The anatomy of a DQG certificate for SiSe, (10e, 8o)

The bond length is set to 2.07 Å. H is the Coulomb Hamiltonian of 10 electrons in the 8 natural orbitals of a ¹A₁ CASSCF/cc-pVDZ solution, with 19 inner orbitals (10 a₁, 1 a₂, 4 b₁, 4 b₂) kept full. This finite model is defined by its integrals in double precision, and its lower bounds say nothing about the continuum.

Orbitals (C2v labels; main atomic weights):
1 (a₁): mainly s (σ); Se 4s 85%, Si 3s 9%
2 (a₁): σ on Si; Si 3s 76%, Si 3p 21%
3 (a₁): σ; Se 4p 70%, Si 3p 24%
4 (b₁), 5 (b₂): π; Se 4p 75%, Si 3p 24%
6 (b₁), 7 (b₂): π*; Si 3p 69%, Se 4p 25%
8 (a₁): σ*; Si 3p 41%, Se 4p 28%, non-valence 11%

The determinant Φ with occupations |22222000⟩ lies at −2688.7590 hartree. E is H's lowest singlet eigenvalue, in millihartree (mEh) from there, and −E will be called the correlation energy. Which spin and symmetry blocks of the D, Q and G conditions carry the lower bound, and which squares hold its slack?

Energy bounds are rounded outwards (lower ones down, upper ones up). The gaps and percentages that follow come from the printed numbers, except the channels' shares in Φ and Ψ, which are rounded to add up to 100%.

⟨H⟩ is linear in the one- and two-electron density matrices (the moments), so its minimum under conditions that every state obeys is a lower bound, here certified in interval arithmetic. The minimizing moments are called the optimum. With annihilators a, occupations n = a†a and their total N, ⟨B†B⟩ ≥ 0 for any linear combination B of monomials aa (D), a†a† (Q) or a†a (G). For aaa (T1) or a†aa (T2), the three-electron terms cancel in ⟨B†B + BB†⟩ ≥ 0. T2′ is ⟨B†B + CC†⟩ ≥ 0, where C is of type a†aa and B adds single annihilators to it. The moments are spin-invariant, and obey the sum rules ⟨X(N − 10)⟩ = ⟨XS_z⟩ = 0 for X = 1 or a†a. So the 10 electrons form 15 singlet and 30 triplet pairs, and the 6 holes 6 and 9. The singlet operators are P(p,q) = (a_p↑a_q↓ + a_q↑a_p↓)/√2, P(p,p) = a_p↑a_p↓ and C(p,q) = (a†_p↑a_q↑ + a†_p↓a_q↓)/√2, and the triplets are represented by R(p,q) = a_p↑a_q↑ and M(p,q) = a†_p↑a_q↓. Each condition thus splits into a singlet and a triplet channel, which are matrices with a row for each operator.

Full CI (328 ¹A₁ functions) gives a state Ψ with the leading weights |22222000⟩ 0.925, |22211110⟩ 0.016, |22202200⟩ 0.012, |22220020⟩ 0.012, |22112101⟩ 0.0077, |22121011⟩ 0.0077 and occupations 1.997, 1.983, 1.972, 1.946, 1.946, 0.063, 0.063, 0.030. Ψ proves E ≤ −72.667 and is numerically exact, so a lower bound's gap to that is its own slack. DQG gives E ≥ −79.97 in 0.3 s, a gap of 7.303 mEh, or 10% of the correlation energy.

The multipliers found write H − L = Σ w B†B, with L the bound and w ≥ 0 in mEh, up to the sum rules and the spin average. So in Φ the squares add up to −L = 79.97 mEh. These are the largest, with the leading terms of each normalized B (all such details are uncertified).
block | terms of B that annihilate Φ | its other terms | w | ⟨B†B⟩ in Φ | product
G singlet A₁ | 0.64 C(3,8) + 0.41 C(4,6) + 0.41 C(5,7) + … | 0.28 C(2,2) + 0.16 C(6,4) + 0.16 C(7,5) + 0.12 C(8,3) − 0.11 C(1,1) + … | 765 | 0.065 | 49.7
Q singlet A₁ | 0.61 P†(1,1) + 0.58 P†(2,2) − 0.34 P†(1,3) + … | 0.08 P†(6,6) + 0.08 P†(7,7) + 0.06 P†(8,8) | 680 | 0.017 | 11.6
G triplet A₁ | 0.64 M(1,8) + 0.42 M(3,8) + 0.31 M(4,6) + … | −0.07 M(6,4) − 0.07 M(7,5) − 0.04 M(8,3) − 0.03 M(8,1) + … | 306 | 0.013 | 3.98
D singlet A₁ | 0.82 P(8,8) + 0.39 P(6,6) + 0.39 P(7,7) + … | 0.08 P(2,2) + 0.08 P(3,3) + 0.07 P(4,4) + 0.07 P(5,5) + 0.04 P(1,1) + … | 137 | 0.023 | 3.15
That is 86% of the sum.

In Ψ they add up to the gap, and the bound would be exact if every B annihilated Ψ. These are the largest there.
block | terms of B that annihilate Φ | its other terms | w | ⟨B†B⟩ in Ψ | product
G singlet A₁ | 0.64 C(3,8) + 0.41 C(4,6) + 0.41 C(5,7) + … | 0.28 C(2,2) + 0.16 C(6,4) + 0.16 C(7,5) + 0.12 C(8,3) − 0.11 C(1,1) + … | 765 | 0.0013 | 0.995
Q singlet A₁ | 0.61 P†(1,1) + 0.58 P†(2,2) − 0.34 P†(1,3) + … | 0.08 P†(6,6) + 0.08 P†(7,7) + 0.06 P†(8,8) | 680 | 0.00067 | 0.456
G singlet A₁ | 0.57 C(1,8) + 0.40 C(2,8) − 0.36 C(1,3) + … | −0.30 C(3,3) + 0.21 C(2,2) − 0.09 C(1,1) + 0.09 C(4,4) + 0.09 C(5,5) + … | 174 | 0.0019 | 0.331
G singlet A₁ | 0.59 C(1,8) + 0.44 C(3,8) − 0.36 C(4,6) + … | −0.23 C(2,2) + 0.13 C(3,3) + 0.08 C(1,1) − 0.05 C(6,4) − 0.05 C(7,5) + … | 220 | 0.0015 | 0.330
That is 29% of the sum.

Each channel's share of those two sums, over all its squares before rounding, and the bound without it:
channel | rows | in Φ | in Ψ | E ≥ without it | factor on the gap
D singlet | 36 | 4% | 3% | −81.67 | ×1.23
D triplet | 28 | < 1% | < 1% | −79.97 | ×1.00
Q singlet | 36 | 21% | 23% | −100.5 | ×3.81
Q triplet | 28 | 1% | 13% | −81.68 | ×1.23
G singlet | 64 | 67% | 46% | −390 | ×43.5
G triplet | 64 | 7% | 15% | −85.80 | ×1.80

Without the G singlet, the optimum violates G, for example on orbitals 3 [σ], 4 [π], 6 [π*] and 8 [σ*]. Take B₁ = a†₆↑a₄↑, B₂ = a†₃↑a₈↑ and B₃ = a†₃↓a₈↓.
rounded mean of | Ψ | optimum
B₁†B₁ = n₄↑(1−n₆↑) = n₄↑ − n₄↑n₆↑ | 0.967 | 0.842
B₂†B₂ = (1−n₃↑)n₈↑ = n₈↑ − n₃↑n₈↑ | 0.012 | 0.125
B₃†B₃ = (1−n₃↓)n₈↓ = n₈↓ − n₃↓n₈↓ | 0.012 | 0.125
B₁†B₂ = a†₄↑a₆↑a†₃↑a₈↑ = −a†₃↑a†₄↑a₈↑a₆↑ | −0.040 | −0.318
B₁†B₃ = a†₄↑a₆↑a†₃↓a₈↓ = −a†₃↓a†₄↑a₈↓a₆↑ | −0.050 | −0.318
B₂†B₃ = a†₈↑a₃↑a†₃↓a₈↓ = −a†₃↓a†₈↑a₈↓a₃↑ | 0.008 | 0.000
For B = B₁ + B₂ + B₃, the last column gives ⟨B†B⟩ = 0.842 + 0.125 + 0.125 − 2×0.318 − 2×0.318 + 2×0.000 = −0.180, against 0.827 in Ψ.

Without the Q singlet, the optimum violates Q, for example on orbitals 2 [σ on Si] and 6 [π*]. Take B₁ = a†₆↑a†₆↓ and B₂ = a†₂↑a†₂↓.
rounded mean of | Ψ | optimum
B₁†B₁ = (1−n₆↑)(1−n₆↓) = 1 − n₆↑ − n₆↓ + n₆↑n₆↓ | 0.955 | 0.938
B₂†B₂ = (1−n₂↑)(1−n₂↓) = 1 − n₂↑ − n₂↓ + n₂↑n₂↓ | 0.007 | 0.005
B₁†B₂ = a₆↓a₆↑a†₂↑a†₂↓ = a†₂↑a†₂↓a₆↓a₆↑ | −0.056 | −0.122
In the last column the cross term's size exceeds the Cauchy–Schwarz limit √(0.938×0.005) = 0.068. For B = B₁ + 6B₂, ⟨B†B⟩ = 0.938 + 36×0.005 − 12×0.122 = −0.346, against 0.535 in Ψ.

Without the G triplet, the optimum violates G, for example on orbital 2 [σ on Si]. For B = a†₂↑a₂↓, B†B = (1−n₂↑)n₂↓ = n₂↓ − n₂↑n₂↓ has the mean 0.001 in Ψ, but −0.007 in that optimum.

Without the Q triplet, the optimum violates Q, for example on orbitals 4 [π] and 6 [π*]. For B = a†₄↑a†₆↑, B†B = (1−n₄↑)(1−n₆↑) = 1 − n₄↑ − n₆↑ + n₄↑n₆↑ has the mean 0.0014 in Ψ, but −0.0019 in that optimum.

Without the D singlet, the optimum violates D, for example on orbitals 4 [π] and 6, 7 [π*]. Take B₁ = a₄↓a₄↑, B₂ = a₆↓a₆↑ and B₃ = a₇↓a₇↑.
rounded mean of | Ψ | optimum
B₁†B₁ = n₄↑n₄↓ | 0.9594 | 0.9571
B₂†B₂ = n₆↑n₆↓ | 0.0183 | 0.0219
B₃†B₃ = n₇↑n₇↓ | 0.0183 | 0.0219
B₁†B₂ = a†₄↑a†₄↓a₆↓a₆↑ | −0.1099 | −0.1325
B₁†B₃ = a†₄↑a†₄↓a₇↓a₇↑ | −0.0099 | −0.0174
B₂†B₃ = a†₆↑a†₆↓a₇↓a₇↑ | 0.0065 | −0.0096
For B = B₁ + 6B₂ + 3B₃, the last column gives ⟨B†B⟩ = 0.9571 + 36×0.0219 + 9×0.0219 − 12×0.1325 − 6×0.0174 − 36×0.0096 = −0.0974, against 0.6387 in Ψ.

Dropping a single symmetry block of G gives these lower bounds, and factors on the gap.
symmetry | rows | singlet | triplet
A₁ | 24 | −390 (×43.5) | −85.65 (×1.78)
A₂ | 8 | −80.86 (×1.12) | −79.97 (×1.00)
B₁ | 16 | −82.03 (×1.28) | −79.99 (×1.00)
B₂ | 16 | −82.03 (×1.28) | −79.99 (×1.00)

Adding three-index channels to DQG, one at a time:
added | rows | E ≥ | gap closed | seconds
T1 doublet | 168 | −77.27 | 37% | 0.7
T1 quartet | 56 | −79.67 | 4.1% | 0.4
T2′ doublet | 520 | −73.099 | 94% | 2.4
T2′ quartet | 224 | −76.07 | 53% | 0.5
all four | 968 | −73.099 | 94% | 4.2